The zero-point energy of springs on a graph of six sites and seven bonds

Each site has a position x and a momentum p = −i∂/∂x. Enclose the lowest eigenvalue E₀ of
  (a) 2H = Σ pᵢ² + 3x₁² + 3x₂² + 4x₃² + 3x₄² + 3x₅² + 3x₆² + 3(x₁ − x₂)² + 4(x₁ − x₃)² + 4(x₂ − x₃)² + 3(x₃ − x₄)² + 4(x₃ − x₅)² + 4(x₃ − x₆)² + 3(x₅ − x₆)²
  (b) 2H = Σ pᵢ² + 4x₁² + 4x₂² + 4x₃² + 4x₄² + 4x₅² + 4x₆² + 2(x₁ − x₂)² + 2(x₁ − x₃)² + 2(x₂ − x₃)² + (x₃ − x₄)² + 2(x₃ − x₅)² + 2(x₃ − x₆)² + 2(x₅ − x₆)²

Bounds are rounded outwards (lower ones down, upper ones up), and the rounded matrix W has its diagonal lowered where the proof needs it. Percentages come from the rounded numbers as printed.

(a) The potential is xᵀKx/2, with K = [[10, −3, −4, 0, 0, 0], [−3, 10, −4, 0, 0, 0], [−4, −4, 23, −3, −4, −4], [0, 0, −3, 6, 0, 0], [0, 0, −4, 0, 10, −3], [0, 0, −4, 0, −3, 10]]. Dropping the springs gives E₀ ≥ 1 + 5√3/2 ≥ 5.3301, and a product of Gaussians gives E₀ ≤ ½Σ√Kᵢᵢ = √6/2 + 2√10 + √23/2 ≤ 9.9473. The exact answer is ½ tr √K, so let W be a rounded, symmetric √K. With A = ∇ + Wx and R = K − W², 2H = A†·A + ΣWᵢᵢ + xᵀRx. If R is diagonally dominant then R ⪰ 0, and ½ tr W is a lower bound. The energy of the state exp(−xᵀWx/2) exceeds that by ¼ tr(RW⁻¹), which is at most (tr R)/(4w) if W ⪰ w > 0.

Keeping only the diagonal and the bonds, take W = [[2.7, −0.5, −0.6, 0, 0, 0], [−0.5, 2.7, −0.6, 0, 0, 0], [−0.6, −0.6, 4.5, −0.4, −0.6, −0.6], [0, 0, −0.4, 2.1, 0, 0], [0, 0, −0.6, 0, 2.7, −0.5], [0, 0, −0.6, 0, −0.5, 2.7]].
Then R = [[2.1, −0.66, 0.02, −0.24, −0.36, −0.36], [−0.66, 2.1, 0.02, −0.24, −0.36, −0.36], [0.02, 0.02, 1.15, −0.36, 0.02, 0.02], [−0.24, −0.24, −0.36, 1.43, −0.24, −0.24], [−0.36, −0.36, 0.02, −0.24, 2.1, −0.66], [−0.36, −0.36, 0.02, −0.24, −0.66, 2.1]], whose diagonal dominates by 0.46, 0.46, 0.71, 0.11, 0.46, 0.46. So E₀ ≥ 8.7. Gershgorin's discs give w = 1.6, and E₀ ≤ 8.7 + 10.98/(4·1.6) = 3333/320 ≤ 10.4157, which does not improve on the earlier upper bound.

Take W = [[3.02, −0.54, −0.58, −0.06, −0.06, −0.06], [−0.54, 3.02, −0.58, −0.06, −0.06, −0.06], [−0.58, −0.58, 4.6, −0.44, −0.58, −0.58], [−0.06, −0.06, −0.44, 2.36, −0.06, −0.06], [−0.06, −0.06, −0.58, −0.06, 3.02, −0.54], [−0.06, −0.06, −0.58, −0.06, −0.54, 3.02]].
Then R = [[0.2408, −0.0856, 0.0104, 0.028, −0.0424, −0.0424], [−0.0856, 0.2408, 0.0104, 0.028, −0.0424, −0.0424], [0.0104, 0.0104, 0.3008, −0.0768, 0.0104, 0.0104], [0.028, 0.028, −0.0768, 0.2224, 0.028, 0.028], [−0.0424, −0.0424, 0.0104, 0.028, 0.2408, −0.0856], [−0.0424, −0.0424, 0.0104, 0.028, −0.0856, 0.2408]], whose diagonal dominates by 0.032, 0.032, 0.1824, 0.0336, 0.032, 0.032. So E₀ ≥ 9.52. Gershgorin's discs give w = 1.68, and E₀ ≤ 9.52 + 1.4864/(4·1.68) ≤ 9.7412.

Hence 9.52 ≤ E₀ ≤ 9.7412, a gap of 5.0% of the upper bound on what the springs add (9.7412 − 5.3301 = 4.4111). Numerically (uncertified) E₀ ≈ 9.6406, so the lower bound has 55% of the slack.

(b) Now K = [[8, −2, −2, 0, 0, 0], [−2, 8, −2, 0, 0, 0], [−2, −2, 13, −1, −2, −2], [0, 0, −1, 5, 0, 0], [0, 0, −2, 0, 8, −2], [0, 0, −2, 0, −2, 8]]. Without springs, E₀ ≥ 6, and a product of Gaussians gives E₀ ≤ ½Σ√Kᵢᵢ = 4√2 + √5/2 + √13/2 ≤ 8.5777.

Take W = [[2.6, −0.4, −0.3, 0, 0, 0], [−0.4, 2.6, −0.3, 0, 0, 0], [−0.3, −0.3, 3.3, −0.2, −0.3, −0.3], [0, 0, −0.2, 2.1, 0, 0], [0, 0, −0.3, 0, 2.6, −0.4], [0, 0, −0.3, 0, −0.4, 2.6]].
Then R = [[0.99, −0.01, −0.35, −0.06, −0.09, −0.09], [−0.01, 0.99, −0.35, −0.06, −0.09, −0.09], [−0.35, −0.35, 1.71, 0.08, −0.35, −0.35], [−0.06, −0.06, 0.08, 0.55, −0.06, −0.06], [−0.09, −0.09, −0.35, −0.06, 0.99, −0.01], [−0.09, −0.09, −0.35, −0.06, −0.01, 0.99]], whose diagonal dominates by 0.39, 0.39, 0.23, 0.23, 0.39, 0.39. So E₀ ≥ 7.9. Gershgorin's discs give w = 1.9, and E₀ ≤ 7.9 + 6.22/(4·1.9) = 3313/380 ≤ 8.7185, which does not improve on the earlier upper bound.

Take W = [[2.76, −0.38, −0.34, −0.02, −0.02, −0.02], [−0.38, 2.76, −0.34, −0.02, −0.02, −0.02], [−0.34, −0.34, 3.52, −0.18, −0.34, −0.34], [−0.02, −0.02, −0.18, 2.2, −0.02, −0.02], [−0.02, −0.02, −0.34, −0.02, 2.76, −0.38], [−0.02, −0.02, −0.34, −0.02, −0.38, 2.76]].
Then R = [[0.1212, −0.0192, −0.0112, 0.0296, −0.0208, −0.0208], [−0.0192, 0.1212, −0.0112, 0.0296, −0.0208, −0.0208], [−0.0112, −0.0112, 0.1148, 0.0024, −0.0112, −0.0112], [0.0296, 0.0296, 0.0024, 0.126, 0.0296, 0.0296], [−0.0208, −0.0208, −0.0112, 0.0296, 0.1212, −0.0192], [−0.0208, −0.0208, −0.0112, 0.0296, −0.0192, 0.1212]], whose diagonal dominates by 0.0196, 0.0196, 0.0676, 0.0052, 0.0196, 0.0196. So E₀ ≥ 8.38. Gershgorin's discs give w = 1.94, and E₀ ≤ 8.38 + 0.7256/(4·1.94) ≤ 8.4736.

Hence 8.38 ≤ E₀ ≤ 8.4736, a gap of 3.8% of the upper bound on what the springs add (8.4736 − 6 = 2.4736). Numerically E₀ ≈ 8.4463, so the lower bound has 71% of the slack.